Lowest level of a polyomino of 15 squares with free and attractive walls

· A B · ·
· · C D E
F G H I J
K L M · ·
· N O · ·

In the union of these 15 unit squares, a particle has the energy ∫|∇ψ|² + ∮αψ², so that ∂ψ/∂n + αψ = 0 on the boundary. Here α = −0.5 along the bottom of K, the left of N and the right of MO; and α = 0 (free, or Neumann) on every other wall. Bound the lowest eigenvalue λ, in the continuum. Also bound s = ∫ψ² over the walls with α = −0.5, for the normalized ground state.

Bounds are rounded outwards (lower ones down, upper ones up). Gaps and the bounds on s come from the printed numbers.

A constant ψ gives λ ≤ (−0.5×4)/15 = −2/15. Along a straight run of squares, the energy per unit probability is at least the lowest level of an interval with the same length and end coefficients.

direction | runs | length | α at the ends | level ≥
along x | AB | 2 | 0, 0 | 0
along x | CDE | 3 | 0, 0 | 0
along x | FGHIJ | 5 | 0, 0 | 0
along x | KLM | 3 | −0.5, 0 | −0.293
along x | NO | 2 | −0.5, −0.5 | −0.596
along y | A | 1 | 0, 0 | 0
along y | BCHMO | 5 | 0, 0 | 0
along y | DI, EJ | 2 | 0, 0 | 0
along y | FK | 2 | −0.5, 0 | −0.360
along y | GLN | 3 | 0, 0 | 0

No square's two runs are cheaper than K's, so slicing gives λ ≥ −0.653.

From above, try a piecewise bilinear ψ with these corner values:

 ·  3  3  3  ·  ·
 ·  3  3  4  3  3
 8  8  6  5  4  3
10  9  9  8  4  3
15 14 12 17  ·  ·
 · 18 14 19  ·  ·

Summed over A to O, ∫|∇ψ|² = (0 + 4 + 28 + 12 + 4 + 16 + 34 + 60 + 60 + 6 + 156 + 106 + 276 + 112 + 174)/6 = 524/3 and ∫ψ² = (324 + 382 + 742 + 582 + 382 + 2764 + 2320 + 1794 + 1020 + 444 + 5262 + 4408 + 4890 + 7624 + 8736)/36 = 20837/18. The integral of ψ² is 955 where α = −0.5. So λ ≤ −5451/20837 ≤ −0.2616.

Hersch's method gives each shared edge its own number p, and adds p∫ψ² over that edge to the energy on one side and −p∫ψ² on the other, which changes nothing in total. Each square then separates into intervals with these Robin coefficients at their ends (α at walls), and λ is at least the lowest square's level. The table gives each interval's two coefficients and its ground state, with rounded constants and coordinates measured within the square, and adds up the exact levels, each rounded down.

square | x ends: ground state | y ends: ground state | level ≥
A | (0, −0.27): cosh(0.544x) | (0, 0): 1 | −0.297
B | (0.27, 0): cos(0.497(1−x)) | (−0.46, 0): cosh(0.735(1−y)) | 0.247 − 0.540 = −0.293
C | (0, 0.11): cos(0.326x) | (−0.58, 0.46): cosh(0.634(1−y) + 0.92) | 0.106 − 0.403 = −0.297
D | (−0.11, 0.22): cos(0.288x + 0.37) | (−0.34, 0): cosh(0.618(1−y)) | 0.082 − 0.383 = −0.301
E | (−0.22, 0): cosh(0.487(1−x)) | (−0.06, 0): cosh(0.247(1−y)) | −0.238 − 0.062 = −0.300
F | (0, 0.04): cos(0.199x) | (−0.31, 0): cosh(0.587(1−y)) | 0.039 − 0.345 = −0.306
G | (−0.04, 0.14): cos(0.302x + 0.13) | (−0.35, 0): cosh(0.628(1−y)) | 0.091 − 0.395 = −0.304
H | (−0.14, 0.65): cos(0.597x + 0.23) | (−0.76, 0.58): cosh(0.812(1−y) + 0.90) | 0.356 − 0.659 = −0.303
I | (−0.65, 0.32): cosh(0.776(1−x) + 0.44) | (0, 0.34): cos(0.552y) | −0.602 + 0.304 = −0.298
J | (−0.32, 0): cosh(0.598(1−x)) | (0, 0.06): cos(0.243y) | −0.358 + 0.058 = −0.300
K | (0, 0.07): cos(0.262x) | (−0.5, 0.31): cosh(0.606(1−y) + 0.56) | 0.068 − 0.368 = −0.300
L | (−0.07, −0.04): cosh(0.334(1−x) − 0.12) | (−0.4, 0.35): cosh(0.440(1−y) + 1.1) | −0.112 − 0.194 = −0.306
M | (0.04, −0.5): cosh(0.751x + 0.053) | (−0.26, 0.76): cos(0.508y + 0.47) | −0.564 + 0.258 = −0.306
N | (−0.5, −0.07): cosh(0.809(1−x) − 0.087) | (0, 0.4): cos(0.593y) | −0.655 + 0.351 = −0.304
O | (0.07, −0.5): cosh(0.735x + 0.096) | (0, 0.26): cos(0.489y) | −0.540 + 0.238 = −0.302

Hence λ ≥ −0.306, set by F, L and M. Subdividing tightens this. Each row below uses the optimal p on its grid for the lower bound, and Rayleigh–Ritz with piecewise biquadratic functions for the upper one. Graded parts grow as 1:3:5:… from both ends.

parts per side | numbers p | functions | lower | upper | gap/(−upper) | time
1 | 19 | 83 | −0.303 | −0.289 | 4.8% | 10 ms
2 equal | 98 | 285 | −0.2960 | −0.2910 | 1.7% | 20 ms
4 graded | 436 | 1049 | −0.2932 | −0.2916 | 0.55% | 50 ms
8 graded | 1832 | 4017 | −0.29220 | −0.29182 | 0.13% | 0.2 s
16 graded | 7504 | 15713 | −0.291940 | −0.291843 | 0.033% | 0.7 s

If α = −0.5 is changed to β, the old ground state shows that the new level is at most −0.291843 + (β + 0.5)s.

β | lower | upper | hence
−0.75 | −0.57336 | −0.57305 | s ≤ 1.13
−0.55 | −0.34090 | −0.34070 | s ≤ 0.982
−0.45 | −0.24678 | −0.24663 | s ≥ 0.901
−0.25 | −0.10247 | −0.10241 | s ≥ 0.757

The best biquadratic trial state has s = 0.941, with 51.6% along the right of MO, 28.5% along the left of N and 19.9% along the bottom of K.